Combining N-representability conditions on a budget: two Si–H σ bonds and one Si–S σ bond of silanethione

Silanethione (H₂SSi, SMILES S=[SiH2]). Bond lengths in Å: S–Si 1.98; Si–H3, Si–H4 1.45. We keep 6 electrons in 6 localized RHF/cc-pVDZ orbitals, and freeze the other 26. Filled in the mean field: 1 = σ(S–Si), 2 = σ(Si–H3), 3 = σ(Si–H4). Empty: 4 = σ*(S–Si), 5 = σ*(Si–H3), 6 = σ*(Si–H4).

H = Σ h_pq E_pq + ½ Σ (pq|rs)(E_pq E_rs − δ_qr E_ps), where E_pq = a_p†a_q + b_p†b_q, and a and b annihilate up and down electrons. Our bounds are for this finite model, defined by these rounded integrals, with h_pq = h_qp, (pq|rs) = (qp|rs) = (rs|pq) and all others zero. Repulsion integrals under 15 were replaced by their mean field. All energies are in millihartree.
h11 = −2360, h22 = −2288, h33 = −2288, h44 = −1544, h55 = −1645, h66 = −1645, h12 = −64, h13 = −64, h14 = 156, h15 = −50, h16 = −50, h23 = −79, h24 = 11, h25 = −94, h26 = −80, h34 = 11, h35 = −80, h36 = −94, h45 = 19, h46 = 19, h56 = −43
(11|11) = 575, (11|22) = 262, (11|33) = 262, (11|44) = 438, (11|55) = 294, (11|66) = 294, (22|22) = 595, (22|33) = 278, (22|44) = 273, (22|55) = 494, (22|66) = 297, (33|33) = 595, (33|44) = 273, (33|55) = 297, (33|66) = 494, (44|44) = 382, (44|55) = 290, (44|66) = 290, (55|55) = 458, (55|66) = 307, (66|66) = 458
(14|14) = 82, (24|24) = 15, (25|25) = 111, (26|26) = 18, (34|34) = 15, (35|35) = 18, (36|36) = 111, (45|45) = 20, (46|46) = 20, (56|56) = 23
(11|14) = 33, (11|15) = −18, (11|16) = −18, (11|24) = −30, (11|25) = 43, (11|34) = −30, (11|36) = 43, (11|56) = −36, (22|14) = −47, (22|15) = 34, (22|24) = 15, (22|25) = −76, (22|34) = 18, (22|35) = 40, (22|36) = 42, (22|45) = −15, (22|46) = 36, (22|56) = 31, (33|14) = −47, (33|16) = 34, (33|24) = 18, (33|25) = 42, (33|26) = 40, (33|34) = 15, (33|36) = −76, (33|45) = 36, (33|46) = −15, (33|56) = 31, (44|14) = 20, (44|24) = −17, (44|25) = 37, (44|34) = −17, (44|36) = 37, (44|56) = −21, (55|14) = −42, (55|15) = 23, (55|25) = −62, (55|35) = 26, (55|36) = 39, (55|46) = 19, (55|56) = 19, (66|14) = −42, (66|16) = 23, (66|25) = 39, (66|26) = 26, (66|36) = −62, (66|45) = 19, (66|56) = 19
(25|26) = 15, (35|36) = 15

What is the best lower bound on the energy E of the lowest singlet that we can find, if the conditions that we add to P, Q and G may cost 2500 in all? The variational 2-RDM (two-electron reduced density matrix) lower bound, or bootstrap, is a semidefinite program. Its unknowns are the one- and two-body moments (expectation values), and it minimizes ⟨H⟩ under conditions that the true state meets. The moments that it finds, the minimizer, need not be those of any state. They can be taken real, and averaged over spin rotations. We start with the sum rules ⟨N⟩ = 6, ⟨E_pq N⟩ = 6⟨E_pq⟩ and ⟨S²⟩ = 0, and with ⟨O†O⟩ ≥ 0 for every O that removes two electrons (the P condition), adds two (Q) or moves one (G).

For orbital 1, say, α1 = a1†a1, β1 = b1†b1, α1′ = 1 − α1, n1 = E11, m1 = 2 − n1, S1 is its spin, and z1 and d1 project on zero and double occupation. A configuration lists the number of electrons in each orbital. The upper bound comes from a truncated configuration-interaction (CI) trial state, here CISD (up to two electrons moved from 222000), at −8923.986. Its main configurations, with their weights rounded down, are 222000 98.0%, 202020 0.71%, 220002 0.71%, 022200 0.30%, 220011 0.03%, 202011 0.03%. We build several such states with the help of full CI, which is affordable here, and pick one with a small error. Full CI also guides the search, by showing how much is left to gain. Numbers are computed in floating point unless they are called proved. Proved bounds are rounded outwards. Unproved energies and gains can be off by 1 in their last digit, as we round them so that they add up. Working uses the printed numbers, an expectation value given without working uses the unrounded moments, and a 0 may be a small number rounded.

P, Q and G give −8926.032, which leaves a gap of 2.046. We show a few of the moments, rounded, in units of 10⁻⁴. We mostly pick ones that differ a lot from the trial state's, or that a test below depends on.
moment | meaning | trial state | minimizer
d4 | σ*(S–Si) doubly occupied | 32 | 44
m1m2 | holes in σ(S–Si) times holes in σ(Si–H3) | 1 | 102
m1m3 | holes in σ(S–Si) times holes in σ(Si–H4) | 1 | 102
m2n4 | holes in σ(Si–H3) times electrons in σ*(S–Si) | 5 | 120
m3n4 | holes in σ(Si–H4) times electrons in σ*(S–Si) | 5 | 120
n4n5 | electrons in σ*(S–Si) times electrons in σ*(Si–H3) | 1 | 111
E41² | a pair from σ(S–Si) to σ*(S–Si) | −1096 | −1255
Against the trial state, the minimizer changes the terms of H that move no electrons by +4.20. Among the others, it saves most on moving a pair from σ(S–Si) to σ*(S–Si) (−1.30), then a pair from σ(Si–H3) to σ*(Si–H3) (−1.29), then a pair from σ(Si–H4) to σ*(Si–H4) (−1.29).
With K = n4 + n5 + n6 electrons excited, ⟨K(K − 1)⟩/⟨K⟩ would be 1 for double excitations alone. It is 1.00 in the trial state and 2.24 in the minimizer, whose excitations come in larger bunches.

Erdahl's T1 condition is ⟨O†O + OO†⟩ ≥ 0 for any sum O of products of three annihilators. The three-body terms cancel. T2 is like T1, but for products of a creator followed by two annihilators. The negative eigenvalues of the whole T1 matrix, over spin orbitals, add up to −806 in those units, with most weight on products of the orbitals 234 (7%), 235 (6%), 236 (6%) and 145 (6%). Those of T2 add up to −3756, led by 5†24 (4%), 6†34 (4%), 2†15 (3%) and 3†16 (3%).

To find the numbered tests, we scan thousands of simple inequalities at the minimizer, and pick a few that it breaks, favouring short ones with a large estimated gain.

(1) This tests the amplitude for moving an electron from σ*(S–Si) to σ*(Si–H3) with the T2 operators u = b4†a5a6, v = b5†a5a6 and w = b6†a5a6, writing (u,v) for ⟨u†v + vu†⟩.
(u,u) = ⟨β4′α5α6 + β4α5′α6′⟩ = ⟨½ n4 − ¼ n4n5 − ¼ n4n6 + ¼ n5n6 + ⅓ S4·S5 + ⅓ S4·S6 + ⅓ S5·S6⟩ = ½(93) − ¼(111) − ¼(111) + ¼(64) + ⅓(−1) + ⅓(−1) + ⅓(−3) ≈ 5.3
(v,v) = ⟨α5β5′α6 + α5′β5α6′⟩ = ⟨½ n5 − d5 + ⅔ S5·S6⟩ = ½(176) − 85 + ⅔(−3) = 1
(w,w) = ⟨α5α6β6′ + α5′α6′β6⟩ = ⟨½ n6 − d6 + ⅔ S5·S6⟩ = ½(176) − 85 + ⅔(−3) = 1
(u,v) = ⟨b5†b4 − b5†b4α5 − b5†b4α6⟩ = ⟨½ E54 − ½ E54n5 − ⅓ E54n6 − ⅙ E64E56⟩ = ½(−23) − ½(−14) − ⅓(28) − ⅙(−19) ≈ −10.7
(u,w) = ⟨b6†b4 − b6†b4α5 − b6†b4α6⟩ = ⟨½ E64 − ½ E64n6 − ⅓ E64n5 − ⅙ E54E65⟩ = ½(−23) − ½(−14) − ⅓(28) − ⅙(−19) ≈ −10.7
(v,w) = ⟨b6†b5 − b6†b5α5 − b6†b5α6⟩ = ⟨½ E65 − ½ E65n6 − ½ n5E65⟩ = ½(45) − ½(25) − ½(25) = −2.5
For O = u + v + w, (O,O) = 5.3 + 1 + 1 + 2(−10.7) + 2(−10.7) + 2(−2.5) = −40.5, which is impossible. The trial state gives 26.5.

T2′ extends T2 by letting each of its two squares add its own single annihilators, on any of the same orbitals, to O.
(2) This tests the amplitude for moving a pair from σ(S–Si) to σ*(S–Si) with the T2′ operators u = m1a4, v = m3a4 and w = E41a1.
(u,u) = ⟨m1 + 2 z1⟩ = 81 + 2(40) = 161
(v,v) = ⟨m3 + 2 z3⟩ = 182 + 2(89) = 360
(w,w) = ⟨1 − m1 − ½ n4 + z1 + ½ m1n4⟩ = 10000 − 81 − ½(93) + 40 + ½(161) = 9993
(u,v) = ⟨m1m3⟩ = 102
(u,w) = ⟨E41²⟩ = −1255
(v,w) = 0
For O = 8u − 2v + w, (O,O) = 64(161) + 4(360) + 9993 − 32(102) + 16(−1255) − 4(0) = −1607, which is impossible. The trial state gives 1647. Mixing in 1607/3254 ≈ 49% of the trial state would repair it, so alone it can close at most that much of the gap.

(3) This tests the amplitude for moving a pair from σ(S–Si) to σ*(S–Si) with the T2′ operators u = m1a4, v = m2a4 and w = E41a1.
(u,u) = ⟨m1 + 2 z1⟩ = 81 + 2(40) = 161
(v,v) = ⟨m2 + 2 z2⟩ = 182 + 2(89) = 360
(w,w) = ⟨1 − m1 − ½ n4 + z1 + ½ m1n4⟩ = 10000 − 81 − ½(93) + 40 + ½(161) = 9993
(u,v) = ⟨m1m2⟩ = 102
(u,w) = ⟨E41²⟩ = −1255
(v,w) = 0
For O = 8u − 2v + w, (O,O) = 64(161) + 4(360) + 9993 − 32(102) + 16(−1255) − 4(0) = −1607, which is impossible. The trial state gives 1647.

(4) This tests the amplitude for moving an electron from σ(Si–H4) to σ*(S–Si) with the T2 operators u = b4†a4a5, v = b4†a3a5 and w = b6†a4a5.
(u,u) = ⟨α4β4′α5 + α4′β4α5′⟩ = ⟨½ n4 − d4 + ⅔ S4·S5⟩ = ½(93) − 44 + ⅔(−1) ≈ 1.8
(v,v) = ⟨α3β4′α5 + α3′β4α5′⟩ = ⟨½ n5 + ¼ m3n4 − ¼ m3n5 − ¼ n4n5 + ⅓ S3·S4 + ⅓ S3·S5 + ⅓ S4·S5⟩ = ½(176) + ¼(120) − ¼(76) − ¼(111) + ⅓(0) + ⅓(0) + ⅓(−1) ≈ 71
(w,w) = ⟨α4α5β6′ + α4′α5′β6⟩ = ⟨½ n6 + ¼ n4n5 − ¼ n4n6 − ¼ n5n6 + ⅓ S4·S5 + ⅓ S4·S6 + ⅓ S5·S6⟩ = ½(176) + ¼(111) − ¼(111) − ¼(64) + ⅓(−1) + ⅓(−1) + ⅓(−3) ≈ 70
(u,v) = ⟨−a4†a3β4 + a4†a3α5⟩ = ⟨−½ E43n4 + ⅙ E43n5 − ⅙ E53E45⟩ = −½(3) + ⅙(77) − ⅙(−39) ≈ 17.8
(u,w) = ⟨b6†b4 − b6†b4α4 − b6†b4α5⟩ = ⟨½ E64 − ½ n4E64 − ⅓ E64n5 − ⅙ E54E65⟩ = ½(−23) − ½(−4) − ⅓(28) − ⅙(−19) ≈ −15.7
(v,w) = ⟨−a4†b4†b6a3⟩ = ⟨−½ E43E46⟩ = −½(−2) = 1
For O = 6u − v + w, (O,O) = 36(1.8) + 71 + 70 − 12(17.8) + 12(−15.7) − 2(1) ≈ −198, which is impossible. The trial state gives 113.

Braces limit O to some orbitals. Three sets in braces give the orbitals for each of O's three factors. Doublet or quartet limits O to that spin. We can ask that a few orbitals have a positive reduced density matrix, with only the electron numbers and spins that the other orbitals can complete. Its higher moments are new unknowns, shared with any other condition on those orbitals. Three-positivity is ⟨O†O⟩ ≥ 0 for every O with terms of degree one and three, with the three-body moments as new unknowns.
A condition's cost is its number of Lagrange multipliers: one for an equation or inequality, and r(r + 1)/2 for each spin block with r rows, which makes 2034 for P, Q and G. Its least eigenvalue is that of its matrix at the current minimizer, in the moments' units, with a row for each distinct product of operators. Its gain is the rise in the bound when we add it and solve again. A density matrix has a row for each allowed state. Higher moments are chosen to make the least eigenvalue as large as possible, even where kept conditions share them.
These are the candidates, each tried on its own. Some come from the tests. The others are of types drawn at random, with any orbitals picked from many choices for a large estimated gain, at this minimizer or at the one with another candidate added.
condition | cost | least eigenvalue | gain
(a) (2) alone | 1 | – | 0.090
(b) (3) with any coefficients | 6 | −24 | 0.150
(c) quartet T2 on {3,4,5,6}†{1,4,5,6}{2,4,5,6} | 820 | −20 | 0.823
(d) density matrix of {2,3,5,6} | 860 | −0.66 | 0.715
(e) three-positivity on {4,5,6} | 1094 | −9.5 | 0.164
(f) three-positivity on {1,2,4} | 1094 | −36 | 0.423
(g) quartet T2 on {1,2,4,5,6} | 1275 | −23 | 0.893
(h) T2 on {4,5,6}†{2,4,5,6}{2,4,5,6} | 1347 | −24 | 0.467

Do the gains add? We try some pairs.
conditions | cost | sum of their gains | gain together
(a) and (b) | 7 | 0.240 | 0.223
(a) and (c) | 821 | 0.913 | 0.838
(a) and (d) | 861 | 0.805 | 0.746
(a) and (g) | 1276 | 0.983 | 0.924
(a) and (h) | 1348 | 0.557 | 0.504
(b) and (g) | 1281 | 1.043 | 0.928
(c) and (g) | 2095 | 1.716 | 1.070
(c) and (h) | 2167 | 1.290 | 0.857
(d) and (e) | 1954 | 0.879 | 0.967
(d) and (h) | 2207 | 1.182 | 1.043
(e) and (f) | 2188 | 0.587 | 0.603
(e) and (h) | 2441 | 0.631 | 0.467
Of these pairs, (c) and (g) overlap most, by 0.646. (d) and (e) help each other most, by 0.088.

These are all the combinations that fit the budget and leave no room for another candidate.
conditions | cost | sum of their gains | gain together
(a), (b), (c) and (d) | 1687 | 1.778 | 1.163
(a), (b), (c) and (e) | 1921 | 1.227 | 0.930
(a), (b), (c) and (f) | 1921 | 1.486 | 1.086
(a), (b), (c) and (g) | 2102 | 1.956 | 1.091
(a), (b), (c) and (h) | 2174 | 1.530 | 0.930
(a), (b), (d) and (e) | 1961 | 1.119 | 1.018
(a), (b), (d) and (f) | 1961 | 1.378 | 0.999
(a), (b), (d) and (g) | 2142 | 1.848 | 1.240
(a), (b), (d) and (h) | 2214 | 1.422 | 1.065
(a), (b), (e) and (f) | 2195 | 0.827 | 0.652
(a), (b), (e) and (g) | 2376 | 1.297 | 0.945
(a), (b), (e) and (h) | 2448 | 0.871 | 0.527
(a), (b), (f) and (g) | 2376 | 1.556 | 1.094
(a), (b), (f) and (h) | 2448 | 1.130 | 0.743
We keep (a), (b), (d) and (g). Adding up the separate gains would have chosen (a), (b), (c) and (g), and lost 0.149.

The gap is now 0.806. What is still wrong with the minimizer? The unit is now 10⁻⁵.
moment | meaning | trial state | minimizer
m1m3 | holes in σ(S–Si) times holes in σ(Si–H4) | 5 | 536
m1n4 | holes in σ(S–Si) times electrons in σ*(S–Si) | 1238 | 1353
m3n4 | holes in σ(Si–H4) times electrons in σ*(S–Si) | 54 | 604
E41² | a pair from σ(S–Si) to σ*(S–Si) | −10964 | −11461
E63² | a pair from σ(Si–H4) to σ*(Si–H4) | −16754 | −17441
Against the trial state, the minimizer changes the terms of H that move no electrons by +2.24. Among the others, it saves most on moving a pair from σ(Si–H4) to σ*(Si–H4) (−0.76), then a pair from σ(Si–H3) to σ*(Si–H3) (−0.75), then a pair from σ(S–Si) to σ*(S–Si) (−0.41).
⟨K(K − 1)⟩/⟨K⟩ is 1.47, against 1.00 in the trial state.

The negative eigenvalues of T1 add up to −1093, led by 346 (9%), 145 (8%), 236 (8%) and 125 (7%). Those of T2 add up to −5000, led by 1†36 (4%), 3†14 (4%), 6†36 (4%) and 4†14 (4%).

(5) This tests the amplitude for moving an electron from σ(Si–H4) to σ*(S–Si) with the T2 operators u = b3†a1a4, v = b3†a1a3 and w = b4†a1a4.
(u,u) = ⟨α1β3′α4 + α1′β3α4′⟩ = ⟨½ m1 − ¼ m1m3 − ¼ m1n4 + ¼ m3n4 + ⅓ S1·S3 + ⅓ S1·S4 + ⅓ S3·S4⟩ = ½(695) − ¼(536) − ¼(1353) + ¼(604) + ⅓(−10) + ⅓(0) + ⅓(−9) ≈ 19.9
(v,v) = ⟨α1α3β3′ + α1′α3′β3⟩ = ⟨½ m3 − z3 + ⅔ S1·S3⟩ = ½(1734) − 837 + ⅔(−10) ≈ 23.3
(w,w) = ⟨α1α4β4′ + α1′α4′β4⟩ = ⟨½ n4 − d4 + ⅔ S1·S4⟩ = ½(757) − 355 + ⅔(0) = 23.5
(u,v) = ⟨−a4†a3α1′ + a4†a3β3′⟩ = ⟨½ E43m3 − ⅙ E43m1 − ⅙ E41E13⟩ = ½(40) − ⅙(−51) − ⅙(−24) = 32.5
(u,w) = ⟨b4†b3α1′ − b4†b3α4⟩ = ⟨−½ E43n4 + ⅓ E43m1 − ⅙ E41E13⟩ = −½(30) + ⅓(−51) − ⅙(−24) = −28
(v,w) = ⟨−a3†b4†b3a4⟩ = ⟨⅔ S3·S4⟩ = ⅔(−9) = −6
For O = 2u − v + w, (O,O) = 4(19.9) + 23.3 + 23.5 − 4(32.5) + 4(−28) − 2(−6) ≈ −104, which is impossible. The trial state gives 50.

(6) This tests the amplitude for moving a pair from σ(S–Si) to σ*(S–Si) with the T2′ operators u = m1a4, v = m3a4 and w = E41a1.
(u,u) = ⟨m1 + 2 z1⟩ = 695 + 2(332) = 1359
(v,v) = ⟨m3 + 2 z3⟩ = 1734 + 2(837) = 3408
(w,w) = ⟨1 − m1 − ½ n4 + z1 + ½ m1n4⟩ = 100000 − 695 − ½(757) + 332 + ½(1353) = 99935
(u,v) = ⟨m1m3⟩ = 536
(u,w) = ⟨E41²⟩ = −11461
(v,w) = 0
For O = 17u − 3v + 2w, (O,O) = 289(1359) + 9(3408) + 4(99935) − 102(536) + 68(−11461) − 12(0) = −10857, which is impossible. The trial state gives 41236.

Leaving out each addition in turn would lose 0.012, 0.006, 0.295 and 0.433. For comparison, P, Q and G would leave 0.592 with all of T1 at a cost of 2695, or 0.311 with all of T2′ at a cost of 30201.

For the conditions that we kept, the Lagrange multipliers write H as a constant plus terms with nonnegative expectation values (a sum-of-squares certificate, too long to print). Rounding them and the trial state, checking in exact arithmetic and rounding the result outwards proves −8924.793 ≤ E ≤ −8923.985.
Evaluating the certificate in the trial state shows where the remaining gap is, rounded so as to add up: 0.080 in P, 0.217 in Q, 0.170 in G, 0.050 in (2), 0.032 in (3) with any coefficients, 0.131 in the density matrix of {2,3,5,6} and 0.126 in quartet T2 on {1,2,4,5,6}. Full CI gives −8924.292, so 0.306 of the gap is the trial state's own error.